19 strictly correlated electrons in a Gaussian dot with a power-law core

In the continuous plane, 19 electrons have a density ρ that is the sum of a part ∝ (1 + r²/4)⁻⁵, holding 1, and a part ∝ exp(−r²/25), holding 18. Pairs at distance d repel with w = 1/d. V is the least mean repulsion of any plan, a joint distribution of the 19 positions with density ρ.

Bounds on V and on integrals are rounded outwards (lower ones down, upper ones up), and percentages come from the printed numbers unless stated otherwise. The tangent's constant term is rounded down.

For a closed-form bound, project each position stereographically to a unit vector X in three dimensions, with r = 3.2 on the equator. Then 1/d = cc′/|X − X′| for c² = 6.4/(10.24 + r²). By its tangent in |X − X′|² near 1.45², 1/|X − X′| is at least 0.7064 + 0.328 X·X′. The pair sums are squares of Σc and ΣcX less self-terms, and a mean square is at least the squared mean. With ∫ρc ≥ 9.633, ∫ρc² ≤ 5.328 and |∫ρcX| ≥ 0.48, this gives V ≥ ½[0.7064(9.633² − 5.328) + 0.328(0.48² − 5.328)] ≥ 30.0.

Upper bounds. The mean number N(r) within r is 1, 2, … at r = 0.851, 1.33, 1.76, 2.15, 2.51, 2.86, 3.19, 3.51, 3.83, 4.16, 4.50, 4.86, 5.24, 5.66, 6.13, 6.69, 7.41, 8.50. Cut ρ into 1900 thin annuli of equal weight, deal them into 100 equally likely configurations, optimize each one's angles and rotate it at random. Placing electrons at N(r) = t, 1 + t, 2 + t, … for 0 < t < 1 gives V ≤ 34.8099, the zigzag t, 2 − t, 2 + t, 4 − t, 4 + t, … gives 34.7430, and annealing the deal gives 34.7121 (11 s).

Lower bounds. Suppose w ≥ g = u(r) + u(r′) + Σ_{l≤L} K_l(r, r′) cos lθ at all radii and mutual angles θ, where each kernel K_l is positive semidefinite. Summed over all pairs and self-pairs, its term is a sum of squared multipole moments, which average at least those of ρ (zero for l > 0). So V ≥ 18∫ρu + ½∬ρρK₀ − ½Σ∫ρK_l(r, r). A semidefinite program finds g in 20 radial splines, and interval arithmetic checks it everywhere, lowering it slightly where needed. Gaps to the best plan are relative to its repulsion:
L | unknowns | V ≥ | gap | time | g at r = r′ = 4
0 | 210 | 24.2857 | 30% | 5 s | 0.125
1 | 420 | 30.7388 | 11% | 11 s | 0.176 + 0.077 cos θ
2 | 630 | 33.0727 | 4.7% | 11 s | 0.207 + 0.121 cos θ + 0.039 cos 2θ
3 | 840 | 34.0409 | 1.9% | 10 s | 0.227 + 0.150 cos θ + 0.063 cos 2θ + 0.021 cos 3θ
4 | 1050 | 34.4529 | 0.75% | 13 s | 0.240 + 0.172 cos θ + 0.080 cos 2θ + 0.035 cos 3θ + 0.012 cos 4θ
6 | 1470 | 34.6712 | 0.12% | 20 s | 0.255 + 0.197 cos θ + 0.100 cos 2θ + 0.052 cos 3θ + 0.024 cos 4θ + 0.010 cos 5θ + 0.003 cos 6θ
8 | 1890 | 34.6840 | 0.081% | 28 s | 0.258 + 0.201 cos θ + 0.105 cos 2θ + 0.055 cos 3θ + 0.027 cos 4θ + 0.012 cos 5θ + 0.004 cos 6θ + 0.001 cos 7θ
12 | 2730 | 34.6857 | 0.076% | 46 s | 0.258 + 0.201 cos θ + 0.104 cos 2θ + 0.055 cos 3θ + 0.027 cos 4θ + 0.012 cos 5θ + 0.004 cos 6θ + 0.001 cos 7θ
Terms of g under 0.0005 in size are left out.

So 34.6857 ≤ V ≤ 34.7121. What follows is uncertified. In the best plan, multipole fluctuations account for 6% of the unrounded gap (l = 1), 5% (l = 2), 4% (l = 3), 5% (l = 4), 3% (l = 5) and 3% (l = 6). The rest is any other l, w − g on the plan's pairs, and discretization.

The bound's derivative approximates the Kantorovich potential v = δV/δρ; a trap −v would balance the repulsion. The last three columns are averages over the best plan, for an electron at r and for the count within r:
r | N(r) | ρ | v − v(11) | r² × outward force | distance to nearest neighbour | count's variance
0.35 | 0.20 | 0.50 | 4.23 | 0.03 | 1.6 | 0.2
0.63 | 0.60 | 0.42 | 4.15 | 0.15 | 1.6 | 0.2
1.6 | 2.61 | 0.23 | 3.65 | 1.45 | 1.8 | 0.3
2.4 | 4.68 | 0.19 | 3.19 | 3.34 | 2.0 | 0.6
3 | 6.43 | 0.16 | 2.85 | 5.10 | 2.2 | 0.4
3.7 | 8.59 | 0.13 | 2.46 | 7.60 | 2.5 | 0.8
4.3 | 10.41 | 0.11 | 2.13 | 9.89 | 2.6 | 0.4
5 | 12.38 | 0.084 | 1.77 | 12.31 | 2.9 | 0.3
5.9 | 14.53 | 0.057 | 1.36 | 14.95 | 3.3 | 0.4
7 | 16.46 | 0.032 | 0.932 | 16.77 | 3.9 | 0.6
9.2 | 18.39 | 0.0078 | 0.328 | 18.38 | 5.2 | 0.2
11 | 18.86 | 0.0018 | 0 | 18.57 | 6.6 | 0.1

How closely the rounded series for g follow w at r = r′ = 4 (rounded and not yet lowered, they can slightly exceed it):
θ | w | L = 1 | L = 2 | L = 4 | L = 12
15° | 0.958 | 0.250 | 0.358 | 0.506 | 0.597
30° | 0.483 | 0.243 | 0.331 | 0.423 | 0.455
45° | 0.327 | 0.230 | 0.293 | 0.325 | 0.326
60° | 0.250 | 0.215 | 0.248 | 0.245 | 0.249
75° | 0.205 | 0.196 | 0.205 | 0.196 | 0.205
90° | 0.177 | 0.176 | 0.168 | 0.172 | 0.177
105° | 0.158 | 0.156 | 0.142 | 0.157 | 0.158
120° | 0.144 | 0.138 | 0.127 | 0.143 | 0.145
150° | 0.129 | 0.109 | 0.122 | 0.125 | 0.130
180° | 0.125 | 0.099 | 0.125 | 0.125 | 0.124

Each program's dual is a relaxed pair distribution. In any plan 19 + 2⟨Σ_{i<j} cos lθ⟩ is a mean square, but these distributions need to keep it nonnegative only for l ≤ L:
l | L = 1 | L = 2 | L = 4 | L = 12 | plan
1 | 0.2 | 0.2 | 0.2 | 0.3 | 0.3
2 | −314 | 0.8 | 0.6 | 0.5 | 0.5
3 | 71 | −295 | 4 | 3 | 3
4 | 334 | 85 | 1.7 | 4 | 5
5 | −63 | 46 | −216 | 1.7 | 4
6 | −267 | 292 | 110 | 23 | 19